Ground-state phase diagram of the lattice gas on the simple cubic lattice

The infinite simple cubic lattice consists of the integer points (x, y, z), with metric R² = x² + y² + z². Each site has an occupation n = 0 or 1, and H = Σ V nᵢnⱼ + Σ W nᵢnⱼnₖ − Σ μ nᵢ, counting each pair once, with couplings labelled by symmetry class. W acts on every image of the straight row (0,0,0), (1,0,0), (2,0,0) (3 per site).

class | R² | example | pairs per site
1 | 1 | (0,0,0) to (1,0,0) | 3

Bound the ground-state energy per site, E₀, for all real V₁, W and μ.

With spatial averages θ = ⟨n⟩, P = ⟨nᵢnⱼ⟩ and T = ⟨nᵢnⱼnₖ⟩, the energy per site is E = −μθ + 3V₁P₁ + 3WT. An inequality that holds in every state of a small cluster can be averaged over all the cluster's symmetry images. That makes it a linear constraint on these moments in any configuration, periodic or not. Below, a, b, c, … are the values on a cluster's sites, in order, and brackets give the classes of their pairs.

On the pair a (0,0,0), b (1,0,0) [in class 1], L₁ = ⟨(1−a)(1−b)⟩ = 1 − 2θ + P₁ ≥ 0.
On the straight row a (0,0,0), b (1,0,0), c (2,0,0) [ab, bc in class 1; abc in T], ⟨ab(1−c) + bc(1−a)⟩ = 2P₁ − 2T, so L₂ = P₁ − T ≥ 0.
On the sites of L₂, L₃ = ⟨b(1−a)(1−c)⟩ = θ − 2P₁ + T ≥ 0.

These, with the obvious T ≥ 0, enclose a polytope with 4 vertices. As E is linear, its least value at a vertex bounds E₀ from below.

vertex | k with Lₖ = 0 | θ | P₁ | T | E
I | 1, 2, 3 | 1 | 1 | 1 | 3V₁ + 3W − μ
II | 2, 3 | 0 | 0 | 0 | 0
III | 1, 2 | 1/2 | 0 | 0 | −μ/2
IV | 1, 3 | 2/3 | 1/3 | 0 | (3V₁ − 2μ)/3

Periodic structures realize these:
I: the full lattice.
II: the empty lattice.
III: particles only where x + y + z ≡ 0 mod 2 (2-site cell, rock-salt order).
IV: vacancies only where x + y − z ≡ 0 mod 3 (3-site cell, space group P-3m1).

As all 4 are realized, the bound is always exact. A realized vertex is a ground state wherever no adjacent vertex (in brackets) is lower:
I: μ ≥ 3V₁ + 3W (II), μ ≥ 6V₁ + 6W (III), μ ≥ 6V₁ + 9W (IV).
II: 3V₁ + 3W ≥ μ (I), μ ≤ 0 (III), 3V₁ ≥ 2μ (IV).
III: 6V₁ + 6W ≥ μ (I), μ ≥ 0 (II), 6V₁ ≥ μ (IV).
IV: 6V₁ + 9W ≥ μ (I), 2μ ≥ 3V₁ (II), μ ≥ 6V₁ (III).

The last table starts from the box in which each moment has its own range, and admits the Lₖ by cluster size. It counts the region's vertices and those that a structure realizes. The searches whose results were kept took 0.01 s, with candidate clusters and inequalities already listed.

inequalities | vertices | realized | relative volume
none | 8 | 2 | 36.0
up to 2 sites | 8 | 3 | 27.0
up to 3 sites | 4 | 4 | 1.00